Two-electron density-matrix bounds for formyl cyanide (NCCHO), (12e, 11o)

The model geometry is planar Cs, with these bond lengths in Å: C1–O 1.19; C1–C2 1.45; C2–N 1.14; C1–H 1.12. Angles: C1–C2–N 180°, O–C1–C2 127°, H–C1–C2 110°. H is the Coulomb Hamiltonian of 12 electrons in the 11 natural orbitals of a ¹A′ CASSCF/cc-pVDZ solution, with 8 inner orbitals (8 a′) kept full. This finite model is defined by its integrals in double precision, and its lower bounds say nothing about the continuum.

Orbitals (Cs labels; main atomic weights):
1 (a′): mainly s; N 2s 75%, C2 2p 14%
2 (a′): σ(C2–N); N 2p 65%, C2 2p 18%
3 (a′): σ(C1–H); H 1s 44%, C1 2p 38%
4 (a″): π(C1–C2, C2–N); C2 2p 46%, N 2p 42%
5 (a′): in-plane π(C2–N); N 2p 53%, C2 2p 46%
6 (a″): π(C1–O); O 2p 57%, C1 2p 30%
7 (a″): π*(C1–O); C1 2p 41%, O 2p 33%
8 (a′): in-plane π*(C2–N); C2 2p 51%, N 2p 47%
9 (a″): π*(C1–C2, C2–N); C2 2p 43%, N 2p 31%
10 (a′): σ*(C1–H); H 1s 42%, C1 2s 17%, C1 2p 15%
11 (a′): σ*(C2–N); C2 2s 27%, N 2p 18%, N 2s 15%

The determinant Φ with occupations |22222200000⟩ lies at −205.6026 hartree. E is H's lowest singlet eigenvalue, in millihartree (mEh) from there, and −E will be called the correlation energy. How closely does each positivity condition bound E, and what does it forbid?

Energy bounds are rounded outwards (lower ones down, upper ones up). The gaps and percentages that follow come from the printed numbers, and are rounded down where marked ≥.

⟨H⟩ is linear in the one- and two-electron density matrices (the moments), so its minimum under conditions that every state obeys is a lower bound, here certified in interval arithmetic. The minimizing moments are called the optimum. With annihilators a, occupations n = a†a and their total N, ⟨B†B⟩ ≥ 0 for any linear combination B of monomials aa (D), a†a† (Q) or a†a (G). For aaa (T1) or a†aa (T2), the three-electron terms cancel in ⟨B†B + BB†⟩ ≥ 0. The moments are spin-invariant, and obey the sum rules ⟨X(N − 12)⟩ = ⟨XS_z⟩ = 0 for X = 1 or a†a. So the 12 electrons form 21 singlet and 45 triplet pairs, and the 10 holes 15 and 30. The 1,969 distinct moments fill blocks of these sizes.
operators | A′ | A″
D, Q, spin 0 | 38 | 28
D, Q, spin 1 | 27 | 28
G, spin 0 | 65 | 56
G, spin 1 | 65 | 56
T1, spin 1/2 | 224 | 216
T1, spin 3/2 | 77 | 88
T2, spin 1/2 | 679 | 652
T2, spin 3/2 | 301 | 304

H couples Φ by V = 138 mEh to a function with occupations |22222020000⟩ that lies Δ = 799 above it, so those two alone reach about Δ/2 − √(V² + Δ²/4) = −23. Full CI (30,632 ¹A′ functions) gives a state Ψ with the leading weights |22222200000⟩ 0.884, |22222020000⟩ 0.028, |22220202000⟩ 0.013, |22211201100⟩ 0.0090, |22212110100⟩ 0.0064, |22211211000⟩ 0.0059 and occupations 1.993, 1.982, 1.980, 1.945, 1.943, 1.912, 0.095, 0.060, 0.051, 0.021, 0.018. Ψ proves E ≤ −183.607 and is numerically exact, so a lower bound's gap to that is its own slack. Among cheaper upper bounds, CISD (258 functions) gives −166.2, CISDT (1,762 functions) gives −167.1 and CISDTQ (6,824 functions) gives −182.81.

In the ladder, Pauli caps each spin orbital at one electron. An eigenvalue is the least value of a condition's mean square over B with coefficients of norm 1, and the last column has those below −10⁻⁵ of the next two conditions, at each optimum.
conditions | E ≥ | gap | gap over −E | seconds | eigenvalues
D | −14271 | 14087.393 | 7673% | 3.7 | Q −5.0, G −30
D+Pauli | −9927 | 9743.393 | 5307% | 3.5 | Q −1.0, G −10
DQ | −2544 | 2360.393 | 1286% | 3.5 | G −3.5, T1 −0.50
DG | −220.1 | 36.493 | 20% | 3.9 | Q −0.057, T1 −0.056
DQG | −200.03 | 16.423 | 8.9% | 4.3 | T1 −0.0084, T2 −0.015
DQG+T1 | −191.05 | 7.443 | 4.1% | 14 | T2 −0.0048
DQG+T2 | −184.511 | 0.904 | 0.49% | 146 | T1 −0.00003
DQG+T1+T2 | −184.508 | 0.901 | 0.49% | 148 | –

D alone lets orbital 3 [σ(C1–H)] hold 5.86 electrons, and Pauli closes 31% of the D gap.

The D+Pauli optimum violates Q, for example on orbital 3 [σ(C1–H)]. For B = a†₃↑a†₃↓, B†B = (1−n₃↑)(1−n₃↓) = 1 − n₃↑ − n₃↓ + n₃↑n₃↓ has the mean 0.009 in Ψ, but −0.923 in that optimum. In all, Q closes 76% of the D+Pauli gap. Imposing this inequality alone gives E ≥ −9430, or 6.7% of the gain from Q.

The DQ optimum violates G, for example on orbitals 1 [mainly s], 4 [π(C1–C2, C2–N)] and 9 [π*(C1–C2, C2–N)]. Take B₁ = a†₄↑a₁↓ and B₂ = a†₉↑a₁↓.
rounded mean of | Ψ | DQ
B₁†B₁ = n₁↓(1−n₄↑) = n₁↓ − n₁↓n₄↑ | 0.027 | −0.143
B₂†B₂ = n₁↓(1−n₉↑) = n₁↓ − n₁↓n₉↑ | 0.972 | −0.159
B₁†B₂ = −n₁↓a†₉↑a₄↑ | 0.000 | −0.611
The last column's −0.159 for B₂ is already impossible, and the cross term makes it worse. For B = B₁ + B₂, ⟨B†B⟩ = −0.143 − 0.159 − 2×0.611 = −1.524, against 0.999 in Ψ. In all, G closes 99.3% of the DQ gap. Imposing this 2×2 block alone gives E ≥ −2538, or 0.3% of the gain from G. All of G on these 3 orbitals gives E ≥ −2534, or 0.4% of that gain.

The DG optimum violates Q, for example on orbitals 5 [in-plane π(C2–N)], 6 [π(C1–O)] and 7 [π*(C1–O)]. Take B₁ = a†₇↑a†₇↓, B₂ = a†₆↑a†₆↓ and B₃ = a†₅↑a†₅↓.
rounded mean of | Ψ | DG
B₁†B₁ = (1−n₇↑)(1−n₇↓) = 1 − n₇↑ − n₇↓ + n₇↑n₇↓ | 0.939 | 0.921
B₂†B₂ = (1−n₆↑)(1−n₆↓) = 1 − n₆↑ − n₆↓ + n₆↑n₆↓ | 0.037 | 0.038
B₃†B₃ = (1−n₅↑)(1−n₅↓) = 1 − n₅↑ − n₅↓ + n₅↑n₅↓ | 0.016 | 0.014
B₁†B₂ = a₇↓a₇↑a†₆↑a†₆↓ = a†₆↑a†₆↓a₇↓a₇↑ | −0.167 | −0.192
B₁†B₃ = a₇↓a₇↑a†₅↑a†₅↓ = a†₅↑a†₅↓a₇↓a₇↑ | −0.004 | −0.010
B₂†B₃ = a₆↓a₆↑a†₅↑a†₅↓ = a†₅↑a†₅↓a₆↓a₆↑ | 0.001 | −0.021
For B = B₁ + 4B₂ + 3B₃, the last column gives ⟨B†B⟩ = 0.921 + 16×0.038 + 9×0.014 − 8×0.192 − 6×0.010 − 24×0.021 = −0.445, against 0.339 in Ψ. In all, Q closes 55% of the DG gap. Imposing this 3×3 block alone gains next to nothing. All of Q on these 3 orbitals gains next to nothing.

The DQG optimum violates T1, for example on orbitals 3 [σ(C1–H)], 7 [π*(C1–O)], 10 [σ*(C1–H)] and 11 [σ*(C2–N)]. Take B₁ = a₁₁↑a₇↑a₃↑ and B₂ = a₁₀↑a₇↑a₃↑ (braces are anticommutators).
rounded mean of | Ψ | DQG
{B₁†, B₁} = n₃↑n₇↑n₁₁↑ + (1−n₃↑)(1−n₇↑)(1−n₁₁↑) = 1 − n₃↑ − n₇↑ − n₁₁↑ + n₃↑n₇↑ + n₃↑n₁₁↑ + n₇↑n₁₁↑ | 0.0079 | 0.0061
{B₂†, B₂} = n₃↑n₇↑n₁₀↑ + (1−n₃↑)(1−n₇↑)(1−n₁₀↑) | 0.0023 | 0.0002
{B₁†, B₂} = [n₃↑n₇↑ − (1−n₃↑)(1−n₇↑)]a†₁₁↑a₁₀↑ = −(1 − n₃↑ − n₇↑)a†₁₁↑a₁₀↑ | −0.0039 | −0.0040
In the last column the cross term's size exceeds the Cauchy–Schwarz limit √(0.0061×0.0002) = 0.0011. For B = B₁ + 2B₂, ⟨B†B + BB†⟩ = 0.0061 + 4×0.0002 − 4×0.0040 = −0.0091, against 0.0015 in Ψ. In all, T1 closes 55% of the DQG gap. Imposing this 2×2 block alone gives E ≥ −199.97, or 0.7% of the gain from T1. All of T1 on these 4 orbitals gives E ≥ −199.96, or 0.8% of that gain.

The DQG optimum violates T2, for example on orbitals 3 [σ(C1–H)], 9 [π*(C1–C2, C2–N)], 10 [σ*(C1–H)] and 11 [σ*(C2–N)]. Take B₁ = a†₉↑a₁₁↑a₃↑ and B₂ = a†₉↑a₁₀↑a₃↑.
rounded mean of | Ψ | DQG
{B₁†, B₁} = n₃↑(1−n₉↑)n₁₁↑ + (1−n₃↑)n₉↑(1−n₁₁↑) = n₉↑ − n₃↑n₉↑ + n₃↑n₁₁↑ − n₉↑n₁₁↑ | 0.0065 | 0.0048
{B₂†, B₂} = n₃↑(1−n₉↑)n₁₀↑ + (1−n₃↑)n₉↑(1−n₁₀↑) | 0.0027 | 0.0011
{B₁†, B₂} = [n₃↑(1−n₉↑) − (1−n₃↑)n₉↑]a†₁₁↑a₁₀↑ = (n₃↑ − n₉↑)a†₁₁↑a₁₀↑ | −0.0035 | −0.0038
In the last column the cross term's size exceeds the Cauchy–Schwarz limit √(0.0048×0.0011) = 0.0023. For B = B₁ + B₂, ⟨B†B + BB†⟩ = 0.0048 + 0.0011 − 2×0.0038 = −0.0017, against 0.0022 in Ψ. In all, T2 closes 94% of the DQG gap. Imposing this 2×2 block alone gives E ≥ −199.99, or 0.3% of the gain from T2. All of T2 on these 4 orbitals gives E ≥ −199.95, or 0.5% of that gain.

The DQG+T1 optimum violates T2, for example on orbitals 1 [mainly s], 2 [σ(C2–N)] and 11 [σ*(C2–N)]. Take B₁ = a†₂↓a₁₁↓a₁↑ and B₂ = a†₁↓a₁₁↓a₁↑.
rounded mean of | Ψ | DQG+T1
{B₁†, B₁} = n₁↑(1−n₂↓)n₁₁↓ + (1−n₁↑)n₂↓(1−n₁₁↓) = n₂↓ − n₁↑n₂↓ + n₁↑n₁₁↓ − n₂↓n₁₁↓ | 0.00840 | 0.00874
{B₂†, B₂} = n₁↑(1−n₁↓)n₁₁↓ + (1−n₁↑)n₁↓(1−n₁₁↓) | 0.00072 | 0.00023
{B₁†, B₂} = −[n₁↑n₁₁↓ − (1−n₁↑)(1−n₁₁↓)]a†₁↓a₂↓ = (1 − n₁↑ − n₁₁↓)a†₁↓a₂↓ | −0.00162 | −0.00157
In the last column the cross term's size exceeds the Cauchy–Schwarz limit √(0.00874×0.00023) = 0.00142. For B = B₁ + 5B₂, ⟨B†B + BB†⟩ = 0.00874 + 25×0.00023 − 10×0.00157 = −0.00121, against 0.01020 in Ψ. In all, T2 closes 88% of the DQG+T1 gap. Imposing this 2×2 block alone gains next to nothing. All of T2 on these 3 orbitals gains next to nothing.

The optima's moments, here and above, are uncertified. In this selection, n with no arrow counts both spins, and S is an orbital's spin.
rounded mean of | Ψ | DQG+T1+T2 | DQG+T1 | DQG | DQ
n₁ | 1.993 | 1.993 | 1.992 | 1.987 | 1.251
n₂ | 1.982 | 1.982 | 1.979 | 1.977 | 1.204
n₃ | 1.980 | 1.979 | 1.978 | 1.976 | 1.014
n₄ | 1.945 | 1.944 | 1.941 | 1.937 | 1.259
n₅ | 1.943 | 1.941 | 1.937 | 1.934 | 1.363
n₆ | 1.912 | 1.912 | 1.908 | 1.904 | 1.015
n₇ | 0.095 | 0.096 | 0.105 | 0.119 | 1.008
n₈ | 0.060 | 0.062 | 0.066 | 0.067 | 1.056
n₉ | 0.051 | 0.052 | 0.054 | 0.056 | 1.031
n₁₀ | 0.021 | 0.021 | 0.022 | 0.024 | 0.966
n₁₁ | 0.018 | 0.018 | 0.018 | 0.020 | 0.833
a†₇↑a†₇↓a₆↓a₆↑ | −0.167 | −0.167 | −0.174 | −0.180 | 0.091
a†₈↑a†₈↓a₅↓a₅↑ | −0.120 | −0.121 | −0.124 | −0.123 | −0.003
a†₁₀↑a†₁₀↓a₃↓a₃↑ | −0.075 | −0.075 | −0.076 | −0.080 | −0.014
S₅·S₈ | −0.015 | −0.015 | −0.017 | −0.016 | 0.005
S₇·S₉ | −0.013 | −0.013 | −0.012 | −0.011 | 0.386

So −184.508 ≤ E ≤ −183.607. CISD provably holds at least 166.2/200.03 ≥ 83.0% of the correlation energy by DQG, and 166.2/184.508 ≥ 90.0% by DQG+T1+T2.